Replacing the long-range repulsion in a 12-dot piece of the triangular lattice by a short-range lower bound

The dots, with one orbital each, lie on a triangular grid:

 1   2   3
       4   5   6   7
             8   9  10
              11  12

The 20 nearest-neighbour bonds are 1–2–…–7, 8–9–10, 11–12, 2–4, 3–5, 5–8, 6–8, 6–9, 7–9, 7–10, 8–11, 9–11, 9–12 and 10–12. The Hamiltonian is H = −t Σ hᵢⱼ + U Σ nᵢ↑nᵢ↓ + Σ Vᵢⱼnᵢnⱼ, where hᵢⱼ = Σσ (c†ᵢσ cⱼσ + h.c.) hops along a bond. Here t = 1 and U = 20, so energies are in units of t. The last sum has each pair of dots once. At r spacings apart, Vᵢⱼ is 6/r rounded to 0.01.

E₀ is the lowest energy of this finite extended Hubbard model with three electrons. How much of the repulsion can a short-range model keep, while staying below it as an operator?

Bounds are rounded outwards (lower ones down, upper ones up), and the uniform repulsion W is rounded down. Errors come from the printed numbers.

Up to one-body terms the repulsion is ½Σᵢⱼ Vᵢⱼnᵢnⱼ, with Vᵢᵢ = U. Some of its rows are:
dot 1: 20.00, 6.00, 3.00, 3.46, 2.27, 1.66, 1.31, 1.73, 1.38, 1.13, 1.38, 1.15
dot 2: 6.00, 20.00, 6.00, 6.00, 3.46, 2.27, 1.66, 2.27, 1.73, 1.38, 1.66, 1.38
dot 3: 3.00, 6.00, 20.00, 6.00, 6.00, 3.46, 2.27, 3.00, 2.27, 1.73, 2.00, 1.66
dot 4: 3.46, 6.00, 6.00, 20.00, 6.00, 3.00, 2.00, 3.46, 2.27, 1.66, 2.27, 1.73
dot 5: 2.27, 3.46, 6.00, 6.00, 20.00, 6.00, 3.00, 6.00, 3.46, 2.27, 3.00, 2.27
dot 6: 1.66, 2.27, 3.46, 3.00, 6.00, 20.00, 6.00, 6.00, 6.00, 3.46, 3.46, 3.00

Put xᵢ = nᵢ − ρᵢ, with ρ = (0.42, 0.38, 0.13, 0.12, 0.17, 0.23, 0.23, 0.23, 0.26, 0.3, 0.23, 0.3) rounded from the density of H's numerical ground state, so that Σxᵢ = 0; all eigenvalues below are on such neutral vectors. If V − W is positive semidefinite on them, dropping ½x·(V − W)x can only lower the energy. This is Onsager's argument, and it leaves the repulsion W and a one-body potential. The simpler model's ground state, tried in the full H, also gives an upper bound. A uniform on-site W can be as large as V's least eigenvalue, 11.676, whose charge pattern is (0.10, −0.35, 0.29, 0.27, −0.61, 0.31, −0.10, 0.32, −0.32, 0.10, −0.10, 0.10). With W = 11.67, the dropped term's mean in H's numerical ground state is spread over V's eigenvectors as follows.

eigenvalue v | ⟨x²⟩ along it | ½(v − 11.67)⟨x²⟩
11.676 | 0.2137 | 0.001
11.909 | 0.2532 | 0.030
12.538 | 0.2815 | 0.122
13.220 | 0.2622 | 0.203
13.409 | 0.2503 | 0.218
14.073 | 0.1642 | 0.197
14.448 | 0.2656 | 0.369
17.538 | 0.1922 | 0.564
19.575 | 0.1512 | 0.598
21.769 | 0.1081 | 0.546
31.375 | 0.0376 | 0.370

A small semidefinite program then chooses, for each of three ranges, a W that is positive semidefinite on neutral vectors and makes that mean nearly least, and V − W ⪰ 0 is checked exactly after rounding. The longest-ranged W is not shown. The table has each entry where some W isn't 0.

dot or pair | V | W on-site | W up to one bond
1 | 20.00 | 16.20 | 17.95
2 | 20.00 | 10.33 | 15.81
3 | 20.00 | 13.06 | 14.74
4 | 20.00 | 13.71 | 13.76
5 | 20.00 | 10.79 | 14.28
6 | 20.00 | 11.46 | 15.37
7 | 20.00 | 12.13 | 16.53
8 | 20.00 | 11.58 | 15.44
9 | 20.00 | 12.42 | 15.86
10 | 20.00 | 11.95 | 16.03
11 | 20.00 | 11.87 | 16.47
12 | 20.00 | 12.12 | 16.07
1–2 | 6.00 | 0 | 3.12
2–3 | 6.00 | 0 | 1.66
2–4 | 6.00 | 0 | 1.16
3–4 | 6.00 | 0 | 0.76
3–5 | 6.00 | 0 | 1.48
4–5 | 6.00 | 0 | 1.37
5–6 | 6.00 | 0 | 1.71
5–8 | 6.00 | 0 | 1.78
6–7 | 6.00 | 0 | 2.63
6–8 | 6.00 | 0 | 2.24
6–9 | 6.00 | 0 | 2.14
7–9 | 6.00 | 0 | 2.39
7–10 | 6.00 | 0 | 2.87
8–9 | 6.00 | 0 | 2.10
8–11 | 6.00 | 0 | 2.62
9–10 | 6.00 | 0 | 2.29
9–11 | 6.00 | 0 | 2.33
9–12 | 6.00 | 0 | 2.28
10–12 | 6.00 | 0 | 2.47
11–12 | 6.00 | 0 | 2.85

Each interacting model's energy is certified by Cholesky factorization in every spin sector, in about 0.06 s. The best determinant found gives 0.029, which is 0.646 above the last row's upper bound. Errors are measured from that bound, as shares of this correlation energy.

W | largest eigenvalue of V − W | dropped term's mean in H's state | Σ⟨nᵢ↑nᵢ↓⟩ in the simpler model | E₀ ≥ | E₀ ≤ | lower bound's error
none (Hartree) | 31.38 | 15.937 | 0.33 | −20.668 | 7.439 | 3104%
uniform on-site | 19.71 | 3.218 | 0.02 | −4.424 | 0.574 | 589%
on-site | 19.00 | 2.515 | 0.02 | −3.556 | 0.225 | 455%
up to one bond | 10.19 | 0.644 | 0.01 | −1.366 | −0.432 | 116%
up to two bonds | 1.06 | 0.156 | 0.01 | −0.778 | −0.613 | 25%
all of V | 0.00 | 0.000 | 0.01 | −0.618 | −0.617 | –

Cutting V off in the fluctuations x, while keeping the one-body potential, isn't safe. Taking U alone or U and the bonds' Vᵢⱼ as W leaves least eigenvalues of −8.32 and −8.74 in V − W, and gives energies of about 4.611 and −0.187, both above E₀.